Weighted cluster bounds for the spinless model with two repulsions on the frustrated diamond chain at n = 1/2

Spinless fermions move on an infinite one-dimensional lattice with sites A, B and C in each cell. Each cell's bonds, with the far end's cell offset in brackets, are of three types:
  α (sides): A–B, A–C, B–A(1), C–A(1), with t = 1, V = 3
  β (short diagonals): B–C, with t = 0.8, V = 2.4
  γ (farther pairs): A–A(1), with t = 0, V = 1.5
Coordination numbers are 6 for A, and 3 for B and C.

  H = Σ_bonds [−t T_ij + V q_i q_j],

with T_ij = c†_i c_j + h.c. and q_i = n_i − ½. There are n = 1/2 fermions per site, or 3/2 per cell, and e is the ground-state energy per site. How well do clusters of 2 to 14 sites bound e from below?

Bounds are rounded outwards (lower ones down, upper ones up), and a tiny safety margin can shift even round values. Unless stated otherwise, gaps and percentages come from the printed numbers.

Single bonds. First write H as a sum of two-site operators h.
  α, 4 per cell (1 = A, 2 = B): h = −T_12 + 3 q_1 q_2. With N = 0 to 2 fermions the lowest levels are 0.75, −1.75 and 0.75.
  β, 1 per cell (1 = B, 2 = C): h = −0.8 T_12 + 2.4 q_1 q_2. The levels are 0.6, −1.4 and 0.6.
  γ, 1 per cell (1 = A, 2 = A): h = 1.5 q_1 q_2. The levels are 0.375, −0.375 and 0.375.
The minima add, so e ≥ [4 × (−1.75) − 1.4 − 0.375]/3 = −2.9250.

Upper bounds come from trial states. Uncorrelated sites, filled at random, have energy 0. A Hartree–Fock state in a quadrupled cell (densities that differ by up to 0.67 on equivalent sites) gives e ≤ −0.9711. A matrix-product state of bond dimension 16 gives e ≤ −0.9772. Large domains of trial states with densities 1/3 and 2/3 give e ≤ −0.9807. A gap is the distance from a lower bound to −0.9807, relative to the energy 0.9807 gained over the uncorrelated sites.

Anderson's clusters. Averaging a ground state over the lattice's symmetries keeps its energy and gives equivalent terms equal means. The equivalent sites are B ~ C. So if a cluster operator h has the same total coefficient, for each type of term, as one cell of H − μ Σ q_i, then 3e = ⟨h⟩, which is at least the lowest level λ of h over all sectors of particle number. Each bound has its own best μ, and a cluster's means refer to a mixture of the lowest states of h with the right density. Several clusters (I, II, …) may share h, and then their λ add. In equal sharing, each of them counts once for every symmetric copy that it has per cell. The table gives the lower bound on e when each total is shared equally, and when the shares are optimized. Sites are named by position, so B1 is site B of cell 1.
row | sites | shape | bonds | largest sector | equal weights | optimized | gap | seconds
(a) | A0 B0 C0; A0 B0 A1 | triangle; triangle | 2α 1β; 2α 1γ | 3 | −1.5442 | −1.4679 | 50% | <0.1
(b) | A0 B0 C0 A1 | complete graph | 4α 1β 1γ | 6 | −1.2200 | −1.2200 | 24% | <0.1
(c) | A0 B0 C0 A1 B1 | four triangles, one dangling site | 5α 1β 1γ | 10 | −1.2201 | −1.1497 | 17% | <0.1
(d) | A0 B0 C0 A1 B1 C1 | five triangles | 6α 2β 1γ | 20 | −1.1172 | −1.0728 | 9.4% | 0.2
(e) | A0 B0 C0 A1 B1 C1 A2 | eight triangles | 8α 2β 2γ | 35 | −1.1346 | −1.0585 | 7.9% | 0.1
(f) | A0 B0 C0 A1 B1 C1 A2 B2 | eight triangles, one dangling site | 9α 2β 2γ | 70 | −1.1668 | −1.0572 | 7.8% | 0.4
(g) | A0 B0 C0 A1 B1 C1 A2 B2 C2 | nine triangles | 10α 3β 2γ | 126 | −1.1126 | −1.0502 | 7.1% | 0.5
(h) | A0 B0 C0 A1 B1 C1 A2 B2 C2 A3 | twelve triangles | 12α 3β 3γ | 252 | −1.0903 | −1.0402 | 6.1% | 0.5
(i) | A0 B0 C0 A1 B1 C1 A2 B2 C2 A3 B3 C3 | 13 triangles | 14α 4β 3γ | 924 | −1.0874 | −1.0388 | 5.9% | 3
(j) | A0 B0 C0 A1 B1 C1 A2 B2 C2 A3 B3 C3 A4 B4 | 16 triangles, one dangling site | 17α 4β 4γ | 3432 | −1.0911 | −1.0351 | 5.5% | 9
With equal weights (c), (e), (f) and (j) each lose to some smaller cluster. Optimized, (d) with 6 sites beats every equal-weight row.

Number the sites as listed, from 1. Row (a) has bonds α 12 13, β 23 in I and α 12 23, γ 13 in II. Its optimized weights, at μ = 0.66, round to
  h on I = −4(T_12 + T_13)/2 − 0.8 T_23 + 9(q_1 q_2 + q_1 q_3)/2 + 2.4 q_2 q_3 − 0.66 q_1 − 1.32(q_2 + q_3)/2.
  h on II = 3(q_1 q_2 + q_2 q_3)/2 + 1.5 q_1 q_3.
With 0, 1, 2, … fermions the lowest levels are about 3.84, −4.026, −4.031, 1.86 on I; 1.12, −0.375, −0.375, 1.12 on II. The proved minima give e ≥ [−4.0309 − 0.3751]/3 ≥ −1.4687. A separate certificate, not shown, has less rounded coefficients, and its own minima over all particle numbers give −1.4679.

Row (c) has bonds α 12 13 24 34 45, β 23, γ 14. Its optimized weights, at μ = 0.78, round to
  h = −1.34(T_12 + T_13)/2 − 1.63(T_24 + T_34)/2 − 1.03 T_45 − 0.8 T_23 + 2.54(q_1 q_2 + q_1 q_3)/2 + 9.81(q_2 q_4 + q_3 q_4)/2 − 0.35 q_4 q_5 + 2.4 q_2 q_3 + 1.5 q_1 q_4 − 0.36 q_1 − 0.42 q_4 − 1.54(q_2 + q_3)/2 − 0.02 q_5.
The levels are about 5.14, −2.05, −3.450, −3.449, −2.91, 2.80. The proved minimum gives e ≥ −3.4496/3 ≥ −1.1499. A separate certificate with less rounded coefficients gives −1.1497.

Row (d) has bonds α 12 13 24 34 45 46, β 23 56, γ 14. Its optimized weights, at μ = 0.65, round to
  h = −0.98(T_12 + T_13)/2 − 1.2(T_24 + T_34)/2 − 1.82(T_45 + T_46)/2 − 0.67 T_23 − 0.13 T_56 + 1.52(q_1 q_2 + q_1 q_3)/2 + 9.7(q_2 q_4 + q_3 q_4)/2 + 0.78(q_4 q_5 + q_4 q_6)/2 + 2.04 q_2 q_3 + 0.36 q_5 q_6 + 1.5 q_1 q_4 − 0.18 q_1 − 0.47 q_4 − 1.02(q_2 + q_3)/2 − 0.28(q_5 + q_6)/2.
The levels are about 4.95, −2.13, −3.219, −3.222, −3.219, −3.02, 3.00. The proved minimum gives e ≥ −3.2225/3 ≥ −1.0742. A separate certificate with less rounded coefficients gives −1.0728.

Row (f) has bonds α 12 13 24 34 45 46 57 67 78, β 23 56, γ 14 47. In its certificate, at μ = 0.67, h is the sum over rows of the coefficient times the average of the operators.
operators | equal share | mean at equal shares (uncertified) | optimized coefficient, rounded
T_ij on α bonds, total −4:
  T_12, T_13 | 2/9 | 0.51 | −0.47
  T_24, T_34 | 2/9 | 0.44 | −1.21
  T_45, T_46 | 2/9 | 0.17 | −1.62
  T_57, T_67 | 2/9 | 0.41 | −0.63
  T_78 | 1/9 | 0.72 | −0.07
T_ij on β bonds, total −0.8:
  T_23 | 1/2 | 0.50 | −0.37
  T_56 | 1/2 | 0.78 | −0.43
q_i q_j on α bonds, total 12:
  q_1 q_2, q_1 q_3 | 2/9 | −0.12 | 0.97
  q_2 q_4, q_3 q_4 | 2/9 | −0.11 | 5.79
  q_4 q_5, q_4 q_6 | 2/9 | −0.04 | 3.86
  q_5 q_7, q_6 q_7 | 2/9 | −0.04 | 1.35
  q_7 q_8 | 1/9 | −0.17 | 0.03
q_i q_j on β bonds, total 2.4:
  q_2 q_3 | 1/2 | −0.01 | 1.41
  q_5 q_6 | 1/2 | −0.15 | 0.99
q_i q_j on γ bonds, total 1.5:
  q_1 q_4 | 1/2 | −0.0003 | 0.92
  q_4 q_7 | 1/2 | −0.04 | 0.58
q_i on A, total −0.67:
  q_1 | 1/3 | 0.19 | −0.15
  q_4 | 1/3 | 0.22 | −0.36
  q_7 | 1/3 | −0.12 | −0.16
q_i on B and C, total −1.34:
  q_2, q_3 | 2/5 | −0.20 | −0.55
  q_5, q_6 | 2/5 | −0.06 | −0.81
  q_8 | 1/5 | 0.27 | 0.02
The levels are about 4.98, −1.51, −2.74, −3.170, −3.174, −3.171, −3.127, −2.71, 2.97. The proved minimum gives e ≥ −3.1737/3 = −1.0579. A separate certificate with less rounded coefficients gives −1.0572. Equal weights let ⟨T_78⟩ exceed ⟨T_45⟩ by 0.55, and the optimum brings both to about 0.40.

Reweighting (f) gains 0.1096, or 59% of its gap at equal weights. By the unrounded bounds of separate runs, reweighting only T_ij gives 57% of that gain, only q_i q_j gives 37% and only q_i gives 32%. Reweighting all but T_ij gives 70%, all but q_i q_j gives 69% and all but q_i gives 72%.

The gap 0.0765 of (f) splits among the terms of H by the difference of their uncertified means:
term | coefficient per site | mean in the bound | in the best trial state | part of the gap
T_ij on α bonds | −4/3 | 0.39513 | 0.35890 | 0.048
T_ij on β bonds | −4/15 | 0.35607 | 0.04947 | 0.082
q_i q_j on α bonds | 4 | −0.11968 | −0.16755 | −0.191
q_i q_j on β bonds | 0.8 | 0.02108 | 0.15992 | 0.111
q_i q_j on γ bonds | 0.5 | 0.05309 | 0.10639 | 0.027

Result: −1.0351 ≤ e ≤ −0.9807, a gap of 5.5%. The lower bound comes from row (j), by a separate certificate that is not shown.